A characteristic polynomial for the Bose–Hubbard model on a pentagon

The bonds ⟨ij⟩ are 1–2, 1–5, 2–3, 3–4, 4–5. N bosons have H = −Σ t(bᵢ†bⱼ + bⱼ†bᵢ) + Σ U nᵢ(nᵢ − 1)/2. Enclose the lowest eigenvalue E₀ for
  (a) N = 2; t = 1; U = 4
  (b) N = 2; t = 1; U = 20
  (c) N = 2; t = 1; U = 1
  (d) N = 2; t = 2; U = −1

Bounds are rounded outwards (lower ones down, upper ones up). Percentages come from the rounded numbers as printed.

(a) Use the symmetric wavefunction ψ of the N positions, labelled by the sites' occupations. A hop from a site with n bosons then carries a factor n. No off-diagonal element is positive, so by Perron–Frobenius some ground state is nonnegative and has every symmetry. Up to the site permutations (1 2 3 4 5) and (1 2)(3 5), the amplitudes (with their weights) are ψ₁ on 20000 (5), ψ₂ on 11000 (10), ψ₃ on 10100 (10). The weight w counts the configurations that share an amplitude, times N!/Π nᵢ!. H is symmetric for the squared norm Σ wψ², and ⟨H⟩ = Σ wψ(Hψ)/Σ wψ². On the amplitudes, H acts as
  (Hψ)₁ = 4ψ₁ − 4ψ₂
  (Hψ)₂ = −2ψ₁ − 2ψ₃
  (Hψ)₃ = −2ψ₂ − 2ψ₃
The sums of the principal minors, size by size, are 4 − 2 = 2; −8 − 8 − 4 = −20; 0. So q(x) = det(x − H) = x³ − 2x² − 20x = x(x² − 2x − 20). The lowest root is E₀ = 1 − √21 ≈ −3.5826.

(b) Now
  (Hψ)₁ = 20ψ₁ − 4ψ₂
  (Hψ)₂ = −2ψ₁ − 2ψ₃
  (Hψ)₃ = −2ψ₂ − 2ψ₃
The minors add to 20 − 2 = 18; −8 − 40 − 4 = −52; −64. So q(x) = x³ − 18x² − 52x + 64.

Expand about a whole number just below the spectrum: q(−4 + u) = u³ − 30u² + 140u − 80. The roots u are real because H is Hermitian, and positive because the signs alternate. With cₖ the coefficient of uᵏ, Σ 1/u = −c₁/c₀ and Σ 1/u² = (c₁² − 2c₀c₂)/c₀², and each sum exceeds the term of the lowest root. Σ 1/u = 7/4 gives E₀ ≥ −3.4286 (Newton's step), and Σ 1/u² = (140² − 2·80·30)/80² gives E₀ ≥ −4 + 80/√14800 ≥ −3.3425. The quotient of the sums is a weighted mean of the roots, so E₀ ≤ −4 + 140·80/14800 ≤ −3.2432. The trial state ψ = (1, 6, 9) has Hψ = (−4, −20, −30) and ⟨H⟩ = (−20 − 1200 − 2700)/(5 + 360 + 810) = −784/235 ≤ −3.3361.

Hence −3.3425 ≤ E₀ ≤ −3.3361, a gap of 0.19% of the trial energy's depth below the best unsymmetrized configuration (at 0). Numerically (uncertified) E₀ ≈ −3.33625, so the lower bound has 98% of the slack.

(c) Now
  (Hψ)₁ = ψ₁ − 4ψ₂
  (Hψ)₂ = −2ψ₁ − 2ψ₃
  (Hψ)₃ = −2ψ₂ − 2ψ₃
The minors add to 1 − 2 = −1; −8 − 2 − 4 = −14; 12. So q(x) = x³ + x² − 14x − 12.

Now q(−4 + u) = u³ − 11u² + 26u − 4. Σ 1/u = 13/2 gives E₀ ≥ −3.8462, and Σ 1/u² = (26² − 2·4·11)/4² gives E₀ ≥ −4 + 4/√588 ≥ −3.8351. Their quotient gives E₀ ≤ −4 + 26·4/588 ≤ −3.8231. The trial state ψ = (6, 7, 8) has Hψ = (−22, −28, −30) and ⟨H⟩ = (−660 − 1960 − 2400)/(180 + 490 + 640) = −502/131 ≤ −3.8320.

Hence −3.8351 ≤ E₀ ≤ −3.8320, a gap of 0.081% of the trial energy's depth below the best unsymmetrized configuration (at 0). Numerically E₀ ≈ −3.83478, so the upper bound has 90% of the slack.

(d) Now
  (Hψ)₁ = −ψ₁ − 8ψ₂
  (Hψ)₂ = −4ψ₁ − 4ψ₃
  (Hψ)₃ = −4ψ₂ − 4ψ₃
The minors add to −1 − 4 = −5; −32 + 4 − 16 = −44; 144. So q(x) = x³ + 5x² − 44x − 144.

Now q(−9 + u) = u³ − 22u² + 109u − 72. Σ 1/u = 109/72 gives E₀ ≥ −8.3395, and Σ 1/u² = (109² − 2·72·22)/72² gives E₀ ≥ −9 + 72/√8713 ≥ −8.2287. Their quotient gives E₀ ≤ −9 + 109·72/8713 ≤ −8.0992. The trial state ψ = (7, 6, 6) has Hψ = (−55, −52, −48) and ⟨H⟩ = (−1925 − 3120 − 2880)/(245 + 360 + 360) = −1585/193 ≤ −8.2124.

Hence −8.2287 ≤ E₀ ≤ −8.2124, a gap of 0.23% of the trial energy's depth below the best unsymmetrized configuration (at −1). Numerically E₀ ≈ −8.2214, so the upper bound has 55% of the slack.